Testing a local energy with a kink for a cubic-plus-quartic potential on the line

(a) A particle on the line has H = −d²/dx² + V with V = x⁴ − |x|³/4 (ħ²/2m = 1). E₀ is its lowest energy. It is claimed that ξ = exp(|x|/2 − 37x²/50) has Hξ/ξ ≥ C = 123/100 for x ≠ 0, and hence that E₀ ≥ C. Check the argument and its conclusion.
(b) As in (a), with ξ = exp(2|x| − 37x²/24) and C = −23/25.

Bounds are rounded outwards (lower ones down, upper ones up). Gaps and percentages come from the rounded numbers as printed.

(a) The ground state has no node, so work among even states. By symmetry all formulas are written for x > 0.

With W = −ξ′/ξ = 37x/25 − 1/2 and U = V + W′ − W²,
  W′ = 37/25 and W² = 1369x²/625 − 37x/25 + 1/4
  U = x⁴ − x³/4 − 1369x²/625 + 37x/25 + 123/100
  U − 123/100 = x⁴ − x³/4 − 1369x²/625 + 37x/25 = x(x − 1)²(x + 3/4) + x(x − 17/20)² + 6x²/625 + 3x/400 ≥ 0
so the premise is right. But W jumps from 1/2 to −1/2 at the origin, which adds −δ(x) to U. The argument proves only H + δ(x) ≥ 123/100.

The state ψ = e^(−a²x²/2) has ⟨xⁿ⁺²⟩/⟨xⁿ⟩ = (n + 1)/(2a²) and ⟨x⟩ = 1/(√π·a), and kinetic energy a²/2. So ⟨H⟩ = a²/2 + 3/(4a⁴) − 1/(4√π·a³), which has a minimum near a = 1.17, and a = 5/4 gives E₀ ≤ 25/32 + 192/625 − 16/(125√π) < 1.017. That is less than C, so the conclusion is false.

A valid lower bound. For real W(x), integrating ‖ψ′ + Wψ‖² by parts gives H = A†A + U, with A = d/dx + W and U = V + W′ − W² (W(0) = 0 leaves no boundary term). As A†A ≥ 0, E₀ ≥ inf U, and a number lies under U if the difference can be written with no negative term. With W = bx² + ax, U = (1 − b²)x⁴ − (2ab + 1/4)x³ − a²x² + 2bx + a, and inf U is largest near a = 0.851 and b = 0.342. For W = x²/3 + 5x/6,
  W′ = 2x/3 + 5/6 and W² = x⁴/9 + 5x³/9 + 25x²/36
  U = 8x⁴/9 − 29x³/36 − 25x²/36 + 2x/3 + 5/6
  U − 5/6 = 8x⁴/9 − 29x³/36 − 25x²/36 + 2x/3 = x(x − 1)²(8x/9 + 37/96) + (169/288)x(x − 9/13)² ≥ 0
so E₀ ≥ 5/6 > 0.833.

So 0.833 ≤ E₀ ≤ 1.017, a gap of 19% of the zero-point energy (0.973). Numerically (uncertified) E₀ ≈ 0.9729. On the same scale the lower bound misses it by 14%, and the upper by 4.5%. C = 1.23 lies above the numerical E₀ by 26% of that scale.

(b) With W = −ξ′/ξ = 37x/12 − 2 and U = V + W′ − W²,
  W′ = 37/12 and W² = 1369x²/144 − 37x/3 + 4
  U = x⁴ − x³/4 − 1369x²/144 + 37x/3 − 11/12
  U + 23/25 = x⁴ − x³/4 − 1369x²/144 + 37x/3 + 1/300 = x(x − 15/8)²(x + 7/2) + 59x²/576 + 11x/384 + 1/300 ≥ 0
so the premise is right. But W jumps from 2 to −2 at the origin, which adds −4δ(x) to U. The argument proves only H + 4δ(x) ≥ −23/25.

With W = ax, U = x⁴ − x³/4 − a²x² + a, and inf U is largest near a = 0.908. For W = x,
  W′ = 1 and W² = x²
  U = x⁴ − x³/4 − x² + 1
  U − 5/8 = x⁴ − x³/4 − x² + 3/8 = x(x − 5/6)²(x + 17/12) + (2/3)(x − 3/4)² + 7x/432 ≥ 0
so E₀ ≥ 5/8 = 0.625. That exceeds C, so the conclusion happens to be true.

Upper bound. The mean energy of any trial state is at least E₀. The state ψ = e^(−a²x²/2) has ⟨xⁿ⁺²⟩/⟨xⁿ⟩ = (n + 1)/(2a²) and ⟨x⟩ = 1/(√π·a), and kinetic energy a²/2. So ⟨H⟩ = a²/2 + 3/(4a⁴) − 1/(4√π·a³), which has a minimum near a = 1.17, and a = 6/5 gives E₀ ≤ 18/25 + 625/1728 − 125/(864√π) < 1.001.

So 0.625 ≤ E₀ ≤ 1.001, a gap of 39% of the zero-point energy (0.973). Numerically (uncertified) E₀ ≈ 0.9729. On the same scale the lower bound misses it by 36%, and the upper by 2.9%. C = −0.92 lies below the numerical E₀ by 195% of that scale.